Necessary and sufficient conditions for the well 1/(1 + r)⁶ to bind

In the continuum in three dimensions, H = −∇² − g v(r) (ħ = 1, mass ½), with v(r) = 1/(1 + r)⁶. For angular momenta ℓ = 0, 1, 3, 4, 5, 7 and 10, bound the coupling at which the first bound state appears.

Bounds and their coefficients are rounded outwards (lower bounds down, sufficient couplings up). The table of lower bounds and the errors come from the printed numbers.

With t = ln r and λ = ℓ + ½, a sector binds exactly when some w(t), which stands for √r times the radial function, has ∫(w′² + λ²w²) dt < g∫q w² dt, where q = r²v. Hölder's inequality and the sharp Sobolev inequality on the line then require g^p I(p) ≥ C(2λ)^(2p−1), with I(p) = ∫q^p dt and C = p^p Γ(p)²/((p − 1)^(p−1) Γ(2p)) (Glaser–Martin–Grosse–Thirring). p = 1 is Bargmann's condition.

I(1) = ∫ r/(1 + r)⁶ dr = 1/20 = 0.05, so g ≥ 40λ
I(5/4) = ∫ r^(3/2)/(1 + r)^(15/2) dr = 256/15015 ≈ 0.0170496, so g ≥ 66.987λ^(6/5)
I(3/2) = ∫ r²/(1 + r)⁹ dr = 1/168 ≈ 0.00595238, so g ≥ 77.753λ^(4/3)
I(2) = ∫ r³/(1 + r)¹² dr = 1/1320 ≈ 0.000757576, so g ≥ 83.904λ^(3/2)
I(3) = ∫ r⁵/(1 + r)¹⁸ dr = 1/74256 ≈ 0.0000134669, so g ≥ 81.162λ^(5/3)
I(4) = ∫ r⁷/(1 + r)²⁴ dr = 1/3922512 ≈ 2.54939×10⁻⁷, so g ≥ 76.362λ^(7/4)
I(6) = ∫ r¹¹/(1 + r)³⁶ dr = 1/10013421600 ≈ 9.98660×10⁻¹¹, so g ≥ 69.267λ^(11/6)
p → ∞ is Hardy's bound. q peaks at r ≈ 0.500, where dq/dr = −2r(2r − 1)/(1 + r)⁷ vanishes, and q ≤ 16/729 gives g ≥ 729λ²/16.

The resulting lower bounds on g are:
ℓ | p = 1 | 5/4 | 3/2 | 2 | 3 | 4 | 6 | ∞
0 | 20.0 | 29.1 | 30.856 | 29.6 | 25.5 | 22.7 | 19.4 | 11.3
1 | 60.0 | 108 | 133 | 154.1 | 159.52 | 155.2 | 145 | 102
3 | 140 | 301 | 413 | 549 | 654 | 683.9 | 688.6 | 558
4 | 180 | 407 | 577 | 800 | 995 | 1061 | 1091.6 | 922
5 | 220 | 518 | 754 | 1082 | 1390 | 1508 | 1577.0 | 1378
7 | 300 | 751 | 1141 | 1723 | 2332 | 2595 | 2784 | 2562
10 | 420 | 1125 | 1787 | 2854 | 4086 | 4676 | 5160 | 5023

As v never rises, the s wave also needs √g ∫√v dr ≥ π/2 (Calogero–Cohn), and ∫√v dr = 1/2 = 0.5 gives g ≥ 9.8. Martin's s-wave condition is g² ∫v dr ∫r²v dr ≥ 1. Here ∫v dr = 1/5 = 0.2 and ∫r²v dr = 1/30 ≈ 0.0333333, so g ≥ 12.2.

Any trial w gives a sufficient coupling, the left side's integral over the right's. Calogero's has a kink at r = R, and the Sobolev optimizers are smooth.
ℓ = 0: √min(r/R, R/r) with R = 0.48 gives 1/0.027180, or 36.8. √sech(ln(r/0.47)) gives (3π/8)/0.0380394, or 30.971.
ℓ = 1: min(r/R, R/r)^(3/2) with R = 0.49 gives 3/0.013080, or 230. sech²(3 ln(r/0.48)/4) gives (24/5)/0.0299517, or 160.26.
ℓ = 3: min(r/R, R/r)^(7/2) with R = 0.49 gives 7/0.0061127, or 1146. sech⁵(7 ln(r/0.49)/10) gives (512/33)/0.0224197, or 692.1.
ℓ = 4: min(r/R, R/r)^(9/2) with R = 0.49 gives 9/0.0048002, or 1875. sech⁵(9 ln(r/0.49)/10) gives (1536/77)/0.0182578, or 1092.58.
ℓ = 5: min(r/R, R/r)^(11/2) with R = 0.49 gives 11/0.0039473, or 2787. sech⁸(11 ln(r/0.49)/16) gives (32768/1105)/0.0186721, or 1588.2.
ℓ = 7: min(r/R, R/r)^(15/2) with R = 0.49 gives 15/0.0029087, or 5157. sech⁸(15 ln(r/0.49)/16) gives (98304/2431)/0.0142081, or 2846.2.
ℓ = 10: min(r/R, R/r)^(21/2) with R = 0.49 gives 21/0.0020835, or 10080. sech⁸(21 ln(r/0.5)/16) gives (688128/12155)/0.0103812, or 5454.

A validated node count gives the true thresholds, and relative errors are measured from the middle of its interval. The table has them for the better upper bound and for the best finite p above. Its last columns share out the latter's loss, unless that is negligible, between the two inequalities, in the true state (uncertified).
ℓ | between | upper bound's error | p | its error | Hölder's share | Sobolev's
0 | 30.9333 and 30.9334 | 0.12% | 3/2 | 0.25% | 69% | 31%
1 | 159.969 and 159.970 | 0.18% | 3 | 0.28% | 64% | 36%
3 | 690.40 and 690.41 | 0.25% | 6 | 0.26% | 55% | 45%
4 | 1092.187 and 1092.188 | 0.036% | 6 | 0.054% | 58% | 42%
5 | 1585.06 and 1585.07 | 0.20% | 6 | 0.51% | 53% | 47%
7 | 2844.16 and 2844.17 | 0.072% | 6 | 2.1% | 52% | 48%
10 | 5416.1 and 5416.2 | 0.70% | 6 | 4.7% | 52% | 48%